Raising a lower bound with batches of operators: 6 electrons in 5 orbitals of [H···CH₃···H]⁻ with C 1.11 Å from H5 and 3.25 Å from H6

The reacting complex [H···CH₃···H]⁻, with C 1.11 Å from H5 and 3.25 Å from H6, in a straight line. Bond lengths in Å: C–H2 1.08. We keep 6 electrons in 5 localized RHF/cc-pVDZ orbitals, and freeze the other 6. Filled in the mean field: 1 = σ(C–H2), 2 = σ(C–H5), 3 = s(H6). Empty: 4 = σ*(C–H5), 5 = σ*(C–H2).

Let a_p and b_p remove an up and a down electron from orbital p, and E_pq = a_p†a_q + b_p†b_q. Then H = Σ h_pq E_pq + ½ Σ (pq|rs) (E_pq E_rs − δ_qr E_ps) is defined by these rounded integrals, with h_pq = h_qp and (pq|rs) = (qp|rs) = (rs|pq). Any others are set to zero. That can drop small repulsion integrals, apart from their mean field, which we add to h. With that and the rounding, this H is only a model of the active space. Energies are in millihartree.
h11 = −2308, h22 = −2210, h33 = −1090, h44 = −1430, h55 = −1436, h12 = −135, h13 = 20, h14 = −43, h15 = −153, h23 = 3, h24 = −200, h25 = −59, h34 = 27, h35 = 17, h45 = −26
(11|11) = 693, (11|22) = 400, (11|33) = 173, (11|44) = 422, (11|55) = 630, (22|22) = 674, (22|33) = 136, (22|44) = 615, (22|55) = 405, (33|33) = 484, (33|44) = 147, (33|55) = 171, (44|44) = 615, (44|55) = 428, (55|55) = 626
(12|12) = 16, (14|14) = 21, (15|15) = 151, (24|24) = 150, (25|25) = 18, (34|34) = 3, (45|45) = 22
(11|12) = 19, (11|13) = −13, (11|14) = 8, (11|15) = −5, (11|24) = 95, (11|25) = 28, (11|34) = −10, (11|35) = −11, (11|45) = 6, (22|12) = 21, (22|13) = −7, (22|14) = 29, (22|15) = 89, (22|23) = 8, (22|24) = −10, (22|25) = 11, (22|34) = −19, (22|35) = −7, (22|45) = 8, (33|12) = −4, (33|13) = 3, (33|14) = −8, (33|15) = −2, (33|23) = −4, (33|24) = 19, (33|34) = 25, (33|35) = 14, (33|45) = −2, (44|12) = 14, (44|13) = −8, (44|14) = 19, (44|15) = 100, (44|23) = 6, (44|24) = 4, (44|25) = 6, (44|34) = −18, (44|35) = −8, (55|12) = 12, (55|13) = −10, (55|14) = 3, (55|15) = −10, (55|24) = 100, (55|25) = 20, (55|34) = −9, (55|35) = −10
(12|14) = 16, (12|15) = 7, (12|24) = 7, (12|25) = 15, (12|45) = 14, (13|15) = −3, (13|24) = −2, (14|15) = 4, (14|24) = −4, (14|25) = 14, (14|45) = 18, (15|24) = 39, (15|25) = −4, (15|34) = −2, (15|35) = −3, (15|45) = −5, (23|24) = −6, (24|25) = 4, (24|34) = 3, (24|35) = −2, (24|45) = −5, (25|45) = 17

E₀ is the lowest energy of this finite-basis H for N↑ = 3 up and N↓ = 3 down electrons. Write u_p = a_p†a_p and d_p = b_p†b_p for the occupations. ⟨H⟩ is linear in the moments, the expectation values of normal-ordered products, which make up the reduced density matrices (RDMs). As H is real, we can take the state to be real, so that a product and its adjoint have the same moment. We also average every state over exchanging up and down, so that ⟨d1⟩ = ⟨u1⟩ and so on. Minimizing ⟨H⟩ over all values of the moments that meet a chosen set of necessary conditions is a semidefinite program, and gives a lower bound (the variational 2-RDM method, or bootstrap).

The N-representability conditions that we impose are:
- Sum rules: ⟨(N↑ − 3)X⟩ = ⟨(N↓ − 3)X⟩ = 0, where X is 1, a_p†a_q or b_p†b_q.
- Box bounds: a product of occupations has a moment between 0 and 1, and any other moment is within ±0.5.
- ⟨A†A⟩ ≥ 0 for each single operator A that is a product of one or two creators or annihilators.
- The square O†O has ⟨O†O⟩ ≥ 0 for every real combination O of the operators in a chosen basis, so that their moment matrix ⟨A†B⟩ is positive semidefinite. It has a block for each way of changing N↑ and N↓, up to exchanging them: a†a (with b†b and 1), a†b, aa, ba, a†a†, a†b†, a and a†. Complete blocks give the P (pair), Q (hole pair) and G (particle–hole) conditions.

This H is small enough to diagonalize, so we do that first. To make a trial state, we take the main kets of the exact lowest state, and optimize and round their amplitudes. This trial state, which we don't normalize, gives an upper bound. In its kets, pq creates the singlet pair a_p†b_q† + a_q†b_p†, and pp creates a_p†b_p†.
ψ = 100|11 22 33⟩ − 9|11 33 44⟩ − 9|22 33 55⟩ − |12 33 44⟩ + |12 33 45⟩ − |12 33 55⟩ − |15 24 33⟩ − |22 33 44⟩ + |33 44 55⟩
Its energy is U ≈ −6590.637, and its correlation energy, counted from its first ket, is 30. The orbitals hold 1.98, 1.98, 2.00, 0.02 and 0.02 electrons. By the gap we mean U minus the lower bound, and by a gain or loss a rise or fall of the lower bound. We also solve with complete blocks beforehand, and use that bound and E₀ to judge our progress and decide when to stop.

We start from the 109 operators that come nearest to annihilating ψ, and add 7 by a quick search that, after each solve, takes the candidate with the highest estimated gain per operator. That gives this basis:
Block a†a: all but the constant, u1, u2, u3, a4†a1, a4†a2, a4†a3, a5†a3, d1, d2, d3, b4†b1, b4†b2, b4†b3, b5†b1 and b5†b2
Block a†b: all but a4†b2, a4†b3, a5†b1, a5†b2 and a5†b3
Block aa: all but a2a1, a3a1 and a3a2
Block ba: all but b2a1, b3a1, b1a2, b3a2, b1a3, b2a3 and b3a3
Block a†a†: all but a4†a5†
Block a†b†: all but a4†b5†, a5†b4† and a5†b5†
Block a: a4, a5
Block a†: a1†, a2†, a3†
The bound is then −6609.34.

For a large molecule, one solve for each operator is too slow, so here we add batches of up to 5. A candidate is an operator or small group that would give its block a negative eigenvalue at the minimizer, and its square is that of the lowest eigenvector. In each round we shortlist up to 80 candidates, by cheap estimates that use ψ. Choices are made before rounding, and ties or very near ties are broken arbitrarily. Gains, losses and computed bounds follow from the rounded gaps, so a very small gain or loss shows as zero. Moments, matrix entries, weights and other diagnostics are each rounded from unrounded values, so they can disagree in the last digits, or show as zero when small. Numbers are computed in floating point unless they are called proved. Proved bounds are rounded outwards, and the windows between them come from the printed numbers, as do percentages. By the minimizer we mean the optimal moments, taken near their analytic centre if they aren't unique.

If a square averages to −v at the minimizer, forcing it up to zero should raise the bound by about kv²/2, where k is its stiffness. A new operator often gains more than that, since it allows other squares too. One extra solve gives the stiffness of every square: 1/k = gᵀ(∇²Φ)⁻¹g, where g is the gradient of that average with respect to the independent moments, and Φ = −μ Σ log det is the interior-point solver's barrier, summed over the blocks and scalar inequalities, at the central path's point with μ = gap/200.

Candidates can overlap, if they push the minimizer the same way. With C_ij = g_iᵀ(∇²Φ)⁻¹g_j, the overlap of two is C_ij/√(C_ii C_jj), and a batch's joint estimate is the maximum of w·v − wᵀCw/2 over weights w ≥ 0. We fill batches in several ways: by violation per operator, by estimate per operator, by whatever adds most to the joint estimate per operator, and by estimate within each of the two most promising blocks, if that gives a full batch that is new. We then solve again for each batch and keep the best. The gains of single candidates and pairs are shown only for comparison, and the pairs are mostly those with the lowest and highest overlaps.

The dual solution is a certificate: it writes ⟨H⟩ as the bound plus nonnegative terms, such as weighted squares. A term's slack is its value in ψ, so the slacks add up to the gap and show where the bound, or ψ, falls short. In a tight certificate, an operator's square can therefore have a large weight only if the operator nearly annihilates ψ. A certificate's split into squares isn't unique, so squares that we quote in different places can come from different splits.

Round 1. The gap is 18.70.
Slack in each block or other part of the certificate, leaving out any that rounds to zero: a†a 11.1, a†b 2.7, ba 1.9, a†a† 0.5, a†b† 2.5.
Terms with most slack, taking at most one from each block: the square of b1†b5 + 0.66 b2†b4 + 0.48 a2†a4 + 0.19 a5†a1 + … with weight 481 has 7.7; the square of a2†b5 − 0.69 a1†b2 + 0.31 a2†b2 − 0.29 a2†b1 + … with weight 172 has 1.9.
The candidates in any of the batches:
add | lowest eigenvector of the enlarged matrix | eigenvalue −v | eigenvector's square in ψ | k | kv²/2 | gain
a4†a1 | 0.7 b2†b5 − 0.5 a2†a5 + 0.4 b3†b5 + 0.08 a4†a1 + … | −0.0039 | 0.0063 | 14000 | 0.11 | 0.86
a4†a2 | 0.7 b1†b5 + 0.7 b2†b4 − 0.2 b3†b5 + 0.2 a4†a2 + … | −0.026 | 0.013 | 14000 | 4.7 | 8.57
d1 | 0.9 b1†b5 + 0.2 a1†a5 + 0.1 b2†b4 + 0.013 d1 + … | −0.00016 | 0.0031 | 630000 | 0.01 | 0.07
b4†b2 | 0.6 a2†a4 + 0.6 b1†b5 + 0.4 a1†a5 + 0.2 b4†b2 + … | −0.016 | 0.013 | 9700 | 1.2 | 4.08
b4†b2, b5†b1 | 0.7 a2†a4 + 0.6 a1†a5 + 0.3 b1†b5 + 0.2 b2†b4 + … | −0.032 | 0.016 | 11000 | 5.6 | 11.95
b5†b1 | 0.6 a2†a4 + 0.6 b2†b4 + 0.4 a1†a5 + 0.1 b5†b1 + … | −0.0075 | 0.019 | 66000 | 1.9 | 1.87
b5†b2 | 0.7 a1†a4 − 0.7 b1†b4 + 0.08 b5†b2 − 0.08 a5†a2 + … | −0.0062 | 0.010 | 34000 | 0.65 | 1.14
b2a1 | 0.8 b4a5 + 0.6 b5a4 − 0.2 b4a4 + 0.1 b2a1 + … | −0.011 | 0.010 | 26000 | 1.6 | 3.53
b2a1, b1a2 | 0.7 b5a4 + 0.7 b4a5 − 0.1 b4a4 + 0.1 b2a1 + … | −0.025 | 0.019 | 11000 | 3.4 | 4.83
a5†b5† | a1†b1† − 0.2 a1†b5† − 0.2 a5†b1† + 0.1 a5†b5† + … | −0.011 | 0.0004 | 60000 | 3.6 | 3.52
Some pairs of them:
one | other | overlap | gain from both
a4†a2 | b4†b2 | 0.71 | 11.97
a4†a2 | b4†b2, b5†b1 | 0.91 | 12.19
b5†b1 | a5†b5† | −0.21 | 4.54
The batches:
filled by | candidates | sum of estimates | joint estimate | gain
most violated | a4†a2; b4†b2; b2a1, b1a2; a5†b5† | 12.9 | 9.2 | 14.75
highest estimates | a4†a2; a5†b5†; b4†b2, b5†b1; b2a1 | 15.5 | 9.5 | 14.38
best joint estimate | a4†a2; a5†b5†; b5†b2; b5†b1; d1 | 10.86 | 11 | 14.43
block a†a only | a4†a2; b4†b2, b5†b1; b5†b2; a4†a1 | 11.06 | 6.2 | 12.74
We keep a4†a2, b4†b2, b2a1, b1a2 and a5†b5†. To see why b2†b4 and a4†a2 go together, note that b2†b4|11 33 44⟩ = a4†a2|11 22 33⟩. These kets have amplitudes −9 and 100 in ψ, so they cancel in b2†b4 + 0.09 a4†a2. Its square averages to 0.00060 in ψ, against 0.0086 for b2†b4 alone.

Round 2. The gap is 3.95.
Slack by part: a†a 1.13, a†b 0.74, ba 1.31, a†a† 0.30, a†b† 0.47.
Terms with most slack: the square of b5a4 + b4a5 + 0.38 b5a5 + 0.3 b4a4 + … with weight 151 has 1.1; the square of a1†a2 − 0.88 b2†b1 − 0.85 b4†b5 + 0.77 a5†a4 + … with weight 42 has 0.6; the square of a4†b5 + 0.94 a1†b2 + 0.9 a5†b4 + 0.9 a2†b1 + … with weight 27 has 0.5.
The off-diagonal moments that lower the minimizer's energy most, relative to ψ, are ⟨a1†b2†b5a4⟩ = −0.07 (−0.01 in ψ; coefficient 56 in ⟨H⟩, counting every term with this moment), ⟨a2†b2†b4a4⟩ = −0.098 (−0.089 in ψ; coefficient 300 in ⟨H⟩) and ⟨a1†b1†b5a5⟩ = −0.096 (−0.089 in ψ; coefficient 302 in ⟨H⟩).
The candidates in any of the batches:
add | eigenvector | −v | in ψ | k | kv²/2 | gain
a4†a1 | 0.8 b3†b5 − 0.6 b2†b5 − 0.2 a2†a1 − 0.07 a4†a1 + … | −0.0031 | 0.0040 | 2400 | 0.01 | 0.08
a4†a3 | 0.7 b2†b4 + 0.3 a2†a4 − 0.3 b3†b5 + 0.008 a4†a3 + … | −0.000049 | 0.00043 | 740000 | <0.01 | 0.01
a5†a3 | 0.7 b1†b4 + 0.4 b1†b5 + 0.3 a1†a2 − 0.03 a5†a3 + … | −0.00056 | 0.0040 | 14000 | <0.01 | 0.03
b4†b1 | 0.8 a3†a5 − 0.6 a2†a5 − 0.2 b2†b1 − 0.07 b4†b1 + … | −0.0030 | 0.0039 | 2300 | 0.01 | 0.09
b5†b1 | 0.7 a1†a5 + 0.6 b1†b5 + 0.2 b2†b4 + 0.08 b5†b1 + … | −0.00037 | 0.00037 | 520000 | 0.04 | 0.12
b5†b2 | 0.8 a1†a4 − 0.6 b1†b4 + 0.2 b1†b2 + 0.06 b5†b2 + … | −0.0015 | 0.0050 | 19000 | 0.02 | 0.08
a4†b2 | 0.8 a2†b4 + 0.6 a1†b5 − 0.1 a2†b1 − 0.1 a4†b2 + … | −0.0051 | 0.0055 | 47000 | 0.61 | 0.73
a4†b2, a5†b1 | 0.7 a1†b5 + 0.7 a2†b4 − 0.2 a3†b4 − 0.1 a5†b1 + … | −0.019 | 0.0046 | 6700 | 1.2 | 1.75
a4†b3 | 0.7 a3†b5 − 0.5 a2†b2 − 0.3 a4†b4 + 0.01 a4†b3 + … | −0.000080 | 0.00069 | 140000 | <0.01 | 0.00
a5†b1 | 0.7 a1†b5 − 0.5 a3†b4 + 0.5 a2†b4 − 0.1 a5†b1 + … | −0.0072 | 0.0053 | 1600 | 0.04 | 0.67
a5†b2 | 0.8 a2†b2 − 0.5 a5†b5 − 0.2 a3†b2 − 0.015 a5†b2 + … | −0.00020 | 0.00083 | 280000 | 0.01 | 0.02
a5†b3 | 0.7 a3†b4 − 0.4 a5†b5 − 0.3 a4†b4 + 0.006 a5†b3 + … | −0.000028 | 0.00074 | 160000 | <0.01 | 0.00
b3a2 | 0.8 b4a4 − 0.4 b4a5 − 0.4 b5a4 + 0.01 b3a2 + … | −0.00010 | 0.0010 | 1300000 | 0.01 | 0.03
a4†a5† | 0.8 a2†a4† + 0.3 a3†a5† − 0.3 a3†a4† + 0.012 a4†a5† + … | −0.00015 | 0.00028 | 1400000 | 0.02 | 0.04
a4†b5† | 0.8 a1†b3† − 0.6 a1†b2† − 0.1 a2†b5† − 0.07 a4†b5† + … | −0.0030 | 0.0041 | 2200 | 0.01 | 0.03
Some pairs of them:
one | other | overlap | gain from both
a4†a1 | b4†b1 | 1.00 | 0.16
b4†b1 | a4†b5† | 0.99 | 0.11
a4†b2 | a5†b2 | 0.30 | 0.73
a4†b2, a5†b1 | b3a2 | −0.11 | 1.77
The batches:
filled by | candidates | sum of estimates | joint estimate | gain
most violated | a4†b2, a5†b1; a4†a1; b4†b1; a4†b5† | 1.23 | 1.2 | 1.90
highest estimates | a4†b2; a5†b1; b5†b1; b5†b2; a4†a5† | 0.73 | 0.67 | 2.02
best joint estimate | a4†b2; b5†b1; b3a2; a5†b1; a4†a3 | 0.70 | 0.69 | 2.03
block a†b only | a4†b2; a5†b1; a5†b2; a4†b3; a5†b3 | 0.66 | 0.62 | 1.78
block a†a only | b5†b1; b5†b2; a4†a1; b4†b1; a5†a3 | 0.08 | 0.04 | 0.27
We keep a4†a3, b5†b1, a4†b2, a5†b1 and b3a2.

Round 3. The gap is 1.916.
Terms with most slack: the square of b2†b4 − 0.86 a1†a5 − 0.84 a4†a5 − 0.83 a2†a1 + … with weight 39 has 0.65; the square of a2†b4† + a4†b2† − 0.98 a2†b2† + 0.7 a1†b5† + … with weight 81 has 0.18.
Off the diagonal, the energy is lowered most by ⟨d2a1†a5⟩ = −0.004 (0.000 in ψ; coefficient 356 in ⟨H⟩), ⟨a2†b2†b4a4⟩ = −0.094 (−0.089 in ψ; coefficient 300 in ⟨H⟩), ⟨u2a1†a5⟩ = −0.004 (0.000 in ψ; coefficient 296 in ⟨H⟩) and ⟨a1†b2†b4a5⟩ = −0.027 (−0.020 in ψ; coefficient 156 in ⟨H⟩).
The candidates in any of the batches:
add | eigenvector | −v | in ψ | k | kv²/2 | gain
u1 | 0.4 a1†a5 − 0.4 b3†b5 − 0.4 a3†a5 + 0.01 u1 + … | −0.00010 | 0.00029 | 580000 | 0.003 | 0.013
u1, d2 | 0.5 d2 − 0.4 u1 − 0.2 u5 + 0.2 u4 + … | −0.00082 | 0.00055 | 940000 | 0.32 | 0.542
u2, d1 | 0.5 u2 − 0.5 d1 − 0.2 u5 + 0.2 d4 + … | −0.00083 | 0.00056 | 950000 | 0.33 | 0.543
a4†a1 | 0.5 b1†b4 + 0.5 b2†b5 − 0.5 b2†b4 + 0.019 a4†a1 + … | −0.00025 | 0.00032 | 830000 | 0.026 | 0.052
a5†a3 | 0.5 b2†b4 + 0.5 b1†b5 + 0.4 a2†a4 − 0.004 a5†a3 + … | −0.0000076 | 0.00019 | 1600000 | <0.001 | 0.002
b3a1 | 0.7 b5a1 + 0.5 b5a5 − 0.3 b1a5 − 0.005 b3a1 + … | −0.000026 | 0.00026 | 1300000 | <0.001 | 0.009
Some pairs of them:
one | other | overlap | gain from both
u1 | b3a1 | 0.18 | 0.020
u1, d2 | u2, d1 | 0.98 | 0.569
u2, d1 | b3a1 | −0.17 | 0.545
The batches:
filled by | candidates | sum of estimates | joint estimate | gain
most violated | u2, d1; u1, d2; a4†a1 | 0.676 | 0.34 | 0.632
highest estimates | u2, d1; u1, d2; a4†a1 | 0.676 | 0.34 | 0.632
best joint estimate | u2, d1; u1; b3a1; a5†a3 | 0.333 | 0.37 | 0.572
We keep u1, u2, a4†a1, d1 and d2. Note that u1|11 22 33⟩ = u2|11 22 33⟩. So this ket of ψ is annihilated by u1 − u2. Its square averages to 0.017 in ψ, against 1.0 for u1 alone. The new certificate has u2 in the square of u4 + 0.96 u2 − 0.71 b2†b4 − 0.62 u1 + …, with weight 199.

With 15 operators added, the bound is −6591.921 and the gap is 1.284. We stop here, because little is left to gain in this way.

To judge what completing one block would gain, we can add up kv²/2 over the negative eigenvectors that it would have at the last minimizer:
block | lowest eigenvalue | Σ kv²/2 | gain
a†a | −0.000041 | 0.002 | 0.016
a†b | −0.000044 | 0.002 | 0.010
aa | 0 | 0 | 0.000
ba | −0.000026 | 0.001 | 0.005
a†a† | −0.000011 | <0.001 | 0.001
a†b† | −0.000071 | 0.001 | 0.005
Completing every block, which gives all of P, Q and G, would leave a gap of 1.249. Adding the T1 and T2 conditions as well, ⟨O†O + OO†⟩ ≥ 0 for every cubic O, would leave 0.335.

The sum-of-squares certificate for the conditions that we chose, rounded to rational numbers and verified in exact arithmetic, proves E₀ ≥ −6591.921. These are some of its main squares:
weight | operator | slack
840 | b2†b4 + 0.31 a2†a4 − 0.16 u2 + 0.15 d1 + … | 0.13
721 | a1†a5 + 0.39 b1†b5 + 0.32 a2†a4 + 0.26 d1 + … | 0.17
357 | a2†b4 + 0.24 a1†b5 + 0.18 a2†b2 + 0.14 a4†b4 + … | 0.05
224 | b1†b5 − 0.93 u1 − 0.88 u5 + 0.66 u4 + … | 0.32
218 | a1†b1† + 0.39 a2†b2† + 0.11 a1†b3† + 0.11 a3†b1† + … | 0.02
211 | a1†b5 + 0.3 a5†b5 + 0.3 a1†b1 − 0.25 a4†b4 + … | 0.05
Since b2†b4 puts an electron into the nearly full σ(C–H5), it nearly annihilates ψ, and its square averages to only 0.0086 there.
Since a1†a5 takes an electron from the nearly empty σ*(C–H2), it nearly annihilates ψ, and its square averages to only 0.0086 there.

With the trial state, we have proved −6591.921 ≤ E₀ ≤ −6590.636, a window of 1.285, or 4.3% of ψ's correlation energy. Our earlier diagonalization gave E₀ ≈ −6590.972, so the lower bound is off by 0.949 and the upper by 0.336.